When do the charges 1 and −4 bind the state (0,0,1)?

An electron in ℝ³ has H = −½Δ − 1/r_A + 4/r_B in atomic units, with A and B fixed R apart. In ξ = (r_A+r_B)/R and η = (r_B−r_A)/R, that state has axial angular momentum m = 1, no node in ξ and no node in η. We enclose the critical distance R* beyond which its energy E is negative.

Bounds are rounded outwards (lower ones down, upper ones up). Gaps and percentages come from the printed bounds, and the last table's shares are rounded down.

Far apart it is A's n = 2 parabolic state with n₁ = 0 and n₂ = 0, and E ≈ −1/8 + 4/R, whose first two terms cancel at R = 32. By scaling, a level once bound stays so as R grows. At zero energy, 2r_Ar_B·H splits into X = −∂(ξ²−1)∂ + 1/(ξ²−1) + 3Rξ and Y = −∂(1−η²)∂ + 1/(1−η²) − 5Rη. The state is bound exactly when X's lowest eigenvalue α and Y's lowest β have α + β < 0.
Put κ² = 6R and x = κ(ξ−1). Expand in Laguerre functions, f = √x e^(−x/2) Σ cₖLₖ⁽¹⁾(x), whose squared norms go as the binomials C(k+1,1). X is the diagonal κ(2k+2) + κ²/2 + ¼, plus D†D with D = x d/dx + ½, minus 0.5κ/(x+2κ). D†D is a sum of squares, Σ ¼C(k+1,1)[k·cₖ₋₁ − (k+2)cₖ₊₁]². The last term is −1/4 plus more squares, since f²x/(x+2κ) is the minimum of (f−d)² + xd²/(2κ) over a second series d with coefficients dₖ. On series Σ (2l+1)uₗPₗ⁽¹⁾(η) of associated Legendre functions, Y has the form Σ C(l+1,2)[(2l+1)(l²+l−5R)uₗ² + 5R(l+2)(uₗ−uₗ₊₁)²]. Dropping squares lowers every eigenvalue, setting coefficients to zero raises it, and the negative pivots of Gaussian elimination count a form's negative eigenvalues. Forms are shown rounded, but their pivots come from the exact ones.

Take κ = 13.5, so R = 30.375, and drop the squares that reach k ≥ 3 or l ≥ 11. X − 118 leaves a tail ≥ 81.1 and
0.125c₀² + 54.25c₁² + 162.4c₂² + 0.25(2c₁)² + 0.5(c₀ − 3c₂)² + 0.25(c₀ − d₀)² + 0.5(c₁ − d₁)² + 0.75(c₂ − d₂)² + 0.01852(d₀ − d₁)² + 0.05556(d₁ − d₂)²,
with the pivots 0.269 (d₀), 0.642 (c₀), 0.572 (d₁), 55.3 (c₁), 0.800 (d₂), 163 (c₂), so α ≥ 118. Y + 118 leaves a tail ≥ 98.1 and this matrix:
l | diagonal | to l+1 | pivot
1 | 360 | −455.6 | 360
2 | 1860 | −1823 | 1283
3 | 5460 | −4556 | 2872
4 | 12420 | −9113 | 5191
5 | 24420 | −15947 | 8425
6 | 43680 | −25515 | 13495
7 | 73080 | −38273 | 24838
8 | 116280 | −54675 | 57308
9 | 177840 | −75178 | 125677
10 | 163103 | – | 118132
With no negative pivot, β ≥ −118, so R* ≥ 30.375.

Take κ = 14, so R = 98/3, and zero the coefficients with k ≥ 3 or l ≥ 11. X − 127 leaves the form
−c₀² + 54c₁² + 165c₂² + 0.25(2c₁)² + 0.5(c₀ − 3c₂)² + 0.75(2c₁)² + (3c₂)² + 0.25(c₀ − d₀)² + 0.5(c₁ − d₁)² + 0.75(c₂ − d₂)² + 0.01786(d₀ − d₁)² + 0.05357(d₁ − d₂)² + 0.1071d₂²,
with the pivots 0.268 (d₀), −0.483 (c₀), 0.571 (d₁), 58.1 (c₁), 0.906 (d₂), 183 (c₂), so α < 127. Y + 127 leaves this matrix:
l | diagonal | to l+1 | pivot
1 | 387 | −490 | 387
2 | 1995 | −1960 | 1375
3 | 5838 | −4900 | 3043
4 | 13230 | −9800 | 5340
5 | 25905 | −17150 | 7922
6 | 46137 | −27440 | 9007
7 | 76860 | −41160 | −6732
8 | 121788 | −58800 | 373431
9 | 185535 | −80850 | 176276
10 | 273735 | – | 236653
With one negative pivot, β < −127, so R* < 98/3.

With R tuned, longer cuts close in on R*:
Laguerre terms | Legendre terms | R* ≥ | R* < | gap/R* | time
2 | 2 | 10.6 | none | – | 6 ms
2 | 4 | 18.0 | 57.5 | 125% | 7 ms
2 | 6 | 26.2 | 33.5 | 23% | 7 ms
2 | 8 | 30.5 | 31.7 | 3.8% | 7 ms
3 | 10 | 31.488 | 31.503 | 0.048% | 8 ms
3 | 12 | 31.49904 | 31.49987 | 0.0026% | 10 ms
4 | 12 | 31.49904 | 31.49987 | 0.0026% | 10 ms
6 | 14 | 31.4998150 | 31.4998174 | 7.6×10⁻⁶% | 20 ms
The estimate 32 was 1.6% too large.

Past 31.5, separation at E < 0 encloses the energy:
R | E | share of −1/8, at least | large-R series
35 | [−0.0139, −0.0120] | 9.6% | −0.0107
41 | [−0.0283, −0.0282] | 22% | −0.0274
50 | [−0.0454, −0.0453] | 36% | −0.0450
63 | [−0.0617, −0.0616] | 49% | −0.0615
94 | [−0.0825, −0.0824] | 65% | −0.0824
160 | [−0.101, −0.100] | 80% | −0.100